Frustrating spins 1/2 on a cuboctahedron

All 12 sites have spin s = 1/2. H = Σ J Sᵢ·Sⱼ over 24 bonds:
J = 1 on 1–2, 1–6, 2–3, 2–8, 2–9, 3–5, 4–5, 4–10, 5–11, 6–7, 6–11, 7–12, 8–12, 9–10, 10–11, 11–12
J = x on 1–3, 1–7, 3–4, 4–9, 5–6, 7–8, 8–9, 10–12
As x rises from 0, bound the first point x* at which the ground state's total spin changes.

Bounds are rounded outwards (lower ones down, upper ones up), and the intercepts and slopes of the states' lines are rounded up. Percentages come from the printed bounds.

Write H = A + xB. For x ≤ 0, Lieb–Mattis applies to the sublattices {1,3,4,7,8,9,11} and {2,5,6,10,12}, of spins 7×1/2 = 7/2 and 5×1/2 = 5/2, so S = 1. Let E be the lowest energy with S = 1, and F that of the other 6 sectors. Certified diagonalization (<0.1 s) gives, at x = 0:
S | multiplets | energy ≥ | slope ⟨B⟩ ≤
0 | 132 | −5.478 | 0.872
1 | 297 | −6.093 | 1.577
2 | 275 | −5.082 | 1.615
3 | 154 | −3.557 | 1.771
4 | 54 | −1.624 | 1.918
The 2 sectors left out have energy ≥ 0.999.

Split B into solvable pieces, with S(…) summing spins:
  0.5 S₁·S(3,7) ≥ −0.5×(1/2)×(1 + 1) = −0.5; likewise S₃·S(1,4), S₈·S(7,9) and S₉·S(4,8)
  0.5 S₄·S(3,9) ≥ −0.5×(1/2)×(1 + 1) = −0.5; likewise S₇·S(1,8)
  S₅·S₆ ≥ −(1/2)×(1/2 + 1) = −0.75; likewise S₁₀·S₁₂
Pairs in several pieces get their full J: 2×0.5 = 1 on 1–3, 1–7 (and pairs equivalent by symmetry). So B ≥ −4×0.5 − 2×0.5 − 2×0.75 = −4.5. By Weyl, F ≥ −5.478 − 4.5x while E's state at x = 0 gives E ≤ −6.092 + 1.577x, so x* ≥ 0.614/6.077 ≥ 0.101.

E and F are concave, so they lie above their chords and below their states' lines ⟨A⟩ + x⟨B⟩. The spin holds while one of E's lines is under F's chords, and has changed once one of F's lines is under E's chords. A coarse scan first finds the spin changed at x = 1, so start there.
x = 1: E ≥ −5.063 with line −2.752 − 2.309x, and F ≥ −5.445 (S = 0) with line −3.629 − 1.814x.
  −6.092 + 1.577x minus F's chord is −0.614 at 0 and 0.93 at 1, so x* ≥ 1×0.614/1.544 ≥ 0.39.
  −3.629 − 1.814x minus E's chord is 2.464 at 0 and −0.38 at 1, so x* ≤ 1×2.464/2.844 ≤ 0.87.
x = 0.5: E ≥ −5.378 with line −5.996 + 1.238x, and F ≥ −5.151 (S = 0) with line −5.336 + 0.373x.
  [0, 0.5] is safe: at worst, at 0.5, −5.377 < −5.151.
  −5.996 + 1.238x minus F's chord is −0.226 at 0.5 and 0.687 at 1, so x* ≥ 0.5 + 0.5×0.226/0.913 ≥ 0.62.
  −3.629 − 1.814x minus E's chord is 0.842 at 0.5 and −0.38 at 1, so x* ≤ 0.5 + 0.5×0.842/1.222 ≤ 0.85.
x = 0.7: E ≥ −5.154 with line −5.84 + 0.982x, and F ≥ −5.177 (S = 0) with line −4.965 − 0.302x.
  −5.84 + 0.982x minus F's chord is −0.198 at 0.5 and 0.0244 at 0.7, so x* ≥ 0.5 + 0.2×0.198/0.2224 ≥ 0.6780.
  −4.965 − 0.302x minus E's chord is 0.262 at 0.5 and −0.0224 at 0.7, so x* ≤ 0.5 + 0.2×0.262/0.2844 ≤ 0.6843.
x = 0.68: E ≥ −5.1735 with line −5.8625 + 1.0135x, and F ≥ −5.1713 (S = 0) with line −4.9882 − 0.269x.
  [0.5, 0.68] is safe: at worst, at 0.68, −5.173 < −5.172.
  −5.8625 + 1.0135x minus F's chord is −0.00202 at 0.68 and 0.02395 at 0.7, so x* ≥ 0.68 + 0.02×0.00202/0.02597 ≥ 0.6815.
  −4.9882 − 0.269x minus E's chord is 0.00238 at 0.68 and −0.0225 at 0.7, so x* ≤ 0.68 + 0.02×0.00238/0.02488 ≤ 0.6820.

So 0.6815 ≤ x* ≤ 0.6820. The width is 0.073% of the lower end, and Weyl's bound reached 15% of that end. To first order in x, S = 0 would cross at (−5.478 + 6.093)/(1.577 − 0.872) ≈ 0.872. Classical spins start to cant near 0.500. Further diagonalization finds a ground state with S = 0 at x = 0.684, 1, 1.5, 2, 3, 5 and 10.